Building a superpotential for a hybrid string potential for strangeonium, one function at a time

In the continuum in three dimensions, H = −2∇² + V(r), in GeV and GeV⁻¹, for two quarks of mass 0.5, with V(r) = √(1.25 + 0.04r²) + 0.05/r. Bound the lowest level E with ℓ = 0 and with ℓ = 1 by factorizing H. Errors are relative to the kinetic energy.

Bounds are rounded outwards (lower ones down, upper ones up). Errors come from the printed numbers, unless stated otherwise.

For ℓ = 0 and any φ(r), let A = d/dr − 1/r + φ. On reduced radial functions H = 2A†A + L, where L = V + 2(φ′ + 2φ/r − φ²), so E ≥ inf L (Barta), as A†A ≥ 0. If the solution of Au = 0 has a finite norm and energy, it gives the upper bound ⟨L⟩. Maximizing inf L is a convex problem. Of 32 candidate terms, each step adds the one that does best and can be rounded and proved in interval arithmetic, with near ties going to the shorter formula. A few of the others, picked by rank, are compared with it, using unrounded and uncertified optima. The tables give each step's bounds, L at a few radii, and the time to round and prove the lower bound. Errors are measured from the middle of the node count's interval.

1. Alone, r/√(100 + r²) leaves an error of 6.5%. Using r/(100 + r²) instead would make it 2.6 times as large, and using r e^(−0.01r²) instead would make it 3.1 times as large. With φ = 0.87r/√(100 + r²), L = 0.05/r + √(1.25 + 0.04r²) + 5.22/√(100 + r²) − 1.5138r²/(100 + r²) − 1.74r²/(100 + r²)^(3/2) ≥ 1.64, tightest at r ≈ 4.3. Here u = r exp(−0.87√(100 + r²)).
2. Adding r/(100 + r²) removes 85% of the error. That gain would be 91% as large with r e^(−0.01r²), 39% with a constant and under 1% with 1/r. With φ = 1.37r/√(100 + r²) − 5.27r/(100 + r²), L = 0.05/r + √(1.25 + 0.04r²) + 8.22/√(100 + r²) − 31.62/(100 + r²) − 3.7538r²/(100 + r²) + 26.1396r²/(100 + r²)^(3/2) − 34.4658r²/(100 + r²)² ≥ 1.6533, tightest at r ≈ 3.0 and 6.4. Here u = r (100 + r²)^(2.635) exp(−1.37√(100 + r²)).
3. Adding e^(−0.5r) removes 61% of the error. That gain would be 87% as large with r/(1 + r²), 63% with √(10 + r) and under 1% with 1/r. With φ = 1.34r/√(100 + r²) − 4.949r/(100 + r²) − 0.012e^(−0.5r), φ′ = 134/(100 + r²)^(3/2) + 4.949(10 + r)(r − 10)/(100 + r²)² + 0.006e^(−0.5r) and L ≥ 1.6547, tightest at r ≈ 2.4 and 5.8.
4. Adding r e^(−0.01r²) removes 48% of the error. That gain would be 67% as large with 1/(2 + r). With φ = 1.28r/√(100 + r²) − 2.4r/(100 + r²) − 0.0125e^(−0.5r) − 0.01907r e^(−0.01r²), φ′ = 128/(100 + r²)^(3/2) + 2.4(10 + r)(r − 10)/(100 + r²)² + 0.00625e^(−0.5r) + 0.0003814(r² − 50)e^(−0.01r²) and L ≥ 1.65512, tightest at r ≈ 3.1 and 6.7.
5. Adding a constant removes 92% of the error. That gain would be about as large with 1/(10 + r). With φ = 1.202r/√(100 + r²) − 0.19r/(100 + r²) − 0.0047e^(−0.5r) − 0.030988r e^(−0.01r²) − 0.00779, φ′ = 120.2/(100 + r²)^(3/2) + 0.19(10 + r)(r − 10)/(100 + r²)² + 0.00235e^(−0.5r) + 0.00061976(r² − 50)e^(−0.01r²) and L ≥ 1.655547, tightest at r ≈ 1.8, 4.3 and 7.4.

A validated node count gives 1.655582703 < E < 1.655582704, with a kinetic energy near 0.238.
step | lower | error | upper | error | L(0.7) | L(2.2) | L(3.8) | L(5.8) | L(9) | time
1 | 1.64 | 6.5% | 1.65648 | 0.38% | 1.711 | 1.656 | 1.641 | 1.652 | 1.777 | 20 ms
2 | 1.6533 | 0.96% | 1.655604 | 0.0089% | 1.6963 | 1.6548 | 1.6538 | 1.6535 | 1.6652 | 50 ms
3 | 1.6547 | 0.37% | 1.655597 | 0.0060% | 1.65940 | 1.65473 | 1.65523 | 1.65470 | 1.6724 | 90 ms
4 | 1.65512 | 0.19% | 1.6555839 | 0.00050% | 1.66011 | 1.65554 | 1.65523 | 1.65529 | 1.65867 | 0.1 s
5 | 1.655547 | 0.015% | 1.65558293 | 0.000095% | 1.655629 | 1.655555 | 1.655551 | 1.655572 | 1.656271 | 0.2 s

Refitting without one term multiplies the final unrounded error by 170 (r/√(100 + r²)), 1.3 (r/(100 + r²)), 3.2 (e^(−0.5r)), 24 (r e^(−0.01r²)) and 13 (a constant). At step 2 the dual optimum (uncertified), the lowest-energy distribution that these terms can't rule out, puts probabilities 0.69 and 0.31 at r ≈ 2.96 and 6.44. Its ⟨r⟩ ≈ 4.04 and ⟨V⟩ ≈ 1.42 compare with the true 4.00 and 1.42.

For ℓ = 1, L = V + 2(φ′ + 4φ/r − φ²).

1. Alone, r/(400 + r²) leaves an error of 1.5%. Using r e^(−0.0025r²) instead would make it 1.3 times as large, and using r/√(400 + r²) instead would make it 3.5 times as large. With φ = 33.2r/(400 + r²), L = 0.05/r + √(1.25 + 0.04r²) + 332/(400 + r²) − 2337.28r²/(400 + r²)² ≥ 1.9671, tightest at r ≈ 5.7. Here u = r² (400 + r²)^(−16.6).
2. Adding r/√(400 + r²) removes 70% of the error. That gain would be 89% as large with r e^(−0.01r²). With φ = 19r/(400 + r²) + 0.6964r/√(400 + r²), L = 0.05/r + √(1.25 + 0.04r²) + 6.964/√(400 + r²) + 190/(400 + r²) − 0.96994592r²/(400 + r²) − 54.3192r²/(400 + r²)^(3/2) − 798r²/(400 + r²)² ≥ 1.971, tightest at r ≈ 2.9 and 7.1. Here u = r² (400 + r²)^(−19/2) exp(−0.6964√(400 + r²)).
3. Adding r/√(100 + r²) removes 75% of the error. That gain would be 96% as large with r/(100 + r²). With φ = −20r/(400 + r²) + 1.77r/√(400 + r²) + 0.4458r/√(100 + r²), φ′ = 20(20 + r)(r − 20)/(400 + r²)² + 708/(400 + r²)^(3/2) + 44.58/(100 + r²)^(3/2) and L ≥ 1.97222, tightest at r ≈ 4.3.

A validated node count gives 1.97263328 < E < 1.97263329, with a kinetic energy near 0.381.
step | lower | error | upper | error | L(2) | L(3.6) | L(5.3) | L(7.3) | L(10) | time
1 | 1.9671 | 1.5% | 1.97295 | 0.083% | 1.9769 | 1.9700 | 1.9674 | 1.9720 | 2.0254 | 20 ms
2 | 1.971 | 0.43% | 1.972666 | 0.0086% | 1.9733 | 1.9715 | 1.9723 | 1.9711 | 1.9887 | 40 ms
3 | 1.97222 | 0.11% | 1.9726344 | 0.00029% | 1.97784 | 1.97239 | 1.97231 | 1.97230 | 1.97278 | 80 ms

At step 3 the dual optimum (uncertified), the lowest-energy distribution that these terms can't rule out, puts probabilities 0.69 and 0.31 at r ≈ 4.3 and 8.1. Its ⟨r⟩ ≈ 5.48 and ⟨V⟩ ≈ 1.59 compare with the true 5.44 and 1.59.

These factorizations alone put the excitation energy between 0.31663 and 0.31709.